Certified correlations of the spin-(½, 1) Heisenberg two-leg ladder with four-spin exchange

Each cell n ∈ ℤ has spins aₙ and bₙ of lengths ½ and 1 (ħ = 1), and

H = Σₙ [aₙ·aₙ₊₁ + bₙ·bₙ₊₁ + 0.75 aₙ·bₙ + 0.5 (aₙ·aₙ₊₁)(bₙ·bₙ₊₁)].

Bound the mean of O = aₙ·aₙ₊₁, averaged over n, in every ground state, and then other correlations.

Bounds, including those on probabilities, are rounded outwards (lower ones down, upper ones up). Widths and probabilities come from the printed bounds.

The spectrum of O runs from −0.75 to 0.25. A matrix-product state of bond dimension χ = 48 has energy at most U = −1.8894 per cell. A ground state of H is a trial state for H + tΣₙO, so if that operator's energy is at least L(t), then t⟨O⟩ ≥ L(t) − U.

For t = 2, that operator is the sum of the translates of

K = 1.9 a₂·a₃ + 1.1 a₃·a₄ + 0.4 b₁·b₂ + 0.6 b₂·b₃ + 0.2 a₂·b₂ + 0.55 a₃·b₃ + 0.5 (a₂·a₃)(b₂·b₃).

The lowest sectors of K begin at −2.584 for total spin ½, −2.8653 for 3/2 and −2.105 for 5/2. So ⟨O⟩ ≥ (−2.866 + 1.8894)/2 ≥ −0.489.

For t = −0.5, take

K = 0.5 a₂·a₃ + 0.4 b₁·b₂ + 0.6 b₂·b₃ + 0.6 a₂·b₂ + 0.15 a₃·b₃ + 0.5 (a₂·a₃)(b₂·b₃).

The lowest sectors of K begin at −1.545 for total spin 0, −1.875 for 1 and −1.861 for 2. So ⟨O⟩ ≤ (−1.875 + 1.8894)/(−0.5) ≤ −0.028.

Averaged over translations, any state's density matrix on the consecutive sites a₁, b₁, a₂, b₂, a₃, b₃, a₄, b₄, a₅ (written a₁…a₅) has equal marginals on its first and last seven spins. Minimizing the energy over all such matrices, at round values of t picked with hindsight from the optimization below, gives:

t | L(t) | ⟨O⟩
−1 | −1.764 | ≤ −0.125
−0.5 | −1.778 | ≤ −0.222
−0.2 | −1.8697 | ≤ −0.098
1 | −2.333 | ≥ −0.444
2 | −2.755 | ≥ −0.433
5 | −4.083 | ≥ −0.439

With t optimized for each side, and shown rounded, the interval closes as follows. Each row rests on separate certificates, which are not printed. At infinite t, H drops out, which leaves a bound on O alone, such as an end of its spectrum. Widths are fractions of the operator's spectral range.

best cluster tried of each length, by L(0) | L(0) | best t (lower, upper) | ⟨O⟩ | width | time
a₁…b₂ | −2.275 | ∞, −∞ | −0.75 to 0.25 | 100% | 0.06 s
b₁…b₃ | −2.011 | 1.3, −0.62 | −0.687 to −0.066 | 62% | 0.08 s
b₁…a₄ | −1.973 | 2.54, −0.49 | −0.463 to −0.164 | 30% | 0.09 s
b₁…b₄ | −1.966 | 2.3, −0.543 | −0.460 to −0.207 | 25% | 0.2 s
a₁…b₄ | −1.966 | 2.3, −0.556 | −0.460 to −0.211 | 25% | 0.5 s
a₁…a₅ | −1.941 | 2.18, −0.537 | −0.433 to −0.225 | 21% | 5 s

Without any U, a₁…a₅ allows −0.468 to 0.25; with U = −1.49999 (χ = 1), −0.468 to 0.239; with U = −1.806 (χ = 2), −0.455 to −0.088; with U = −1.858 (χ = 4), −0.444 to −0.170; with U = −1.8802 (χ = 8), −0.437 to −0.208.

The same method bounds other means. The last two columns, from the density matrix that gives L(0) and from the trial state, are uncertified.

operator | spectral range | proved on a₁…a₅ | width | at L(0) | trial state
aₙ·aₙ₊₁ | 1 | −0.433 to −0.225 | 21% | −0.365 | −0.333
bₙ·bₙ₊₁ | 3 | −1.435 to −1.226 | 7.0% | −1.345 | −1.296
aₙ·bₙ | 1.5 | −0.844 to −0.437 | 27% | −0.668 | −0.664
(aₙ·aₙ₊₁)(bₙ·bₙ₊₁) | 2.25 | 0.316 to 0.654 | 15% | 0.541 | 0.474
bₙ·aₙ₊₁ | 1.5 | 0.350 to 0.5 | 10% | 0.473 | 0.461
bₙ·aₙ₊₂ | 1.5 | −0.643 to −0.282 | 24% | −0.491 | −0.425
aₙ·aₙ₊₂ | 1 | 0.098 to 0.25 | 15% | 0.225 | 0.208
bₙ·bₙ₊₂ | 3 | 0.683 to 1 | 11% | 0.937 | 0.798
bₙ·aₙ₊₃ | 1.5 | 0.199 to 0.5 | 20% | 0.456 | 0.345

These averages over n have consequences. The spins bₙ and bₙ₊₁ are entangled for at least some n, as −1.226 < −1, the limit for separable states. The spins aₙ and bₙ add up to ½ with mean probability 62.4 to 89.6%.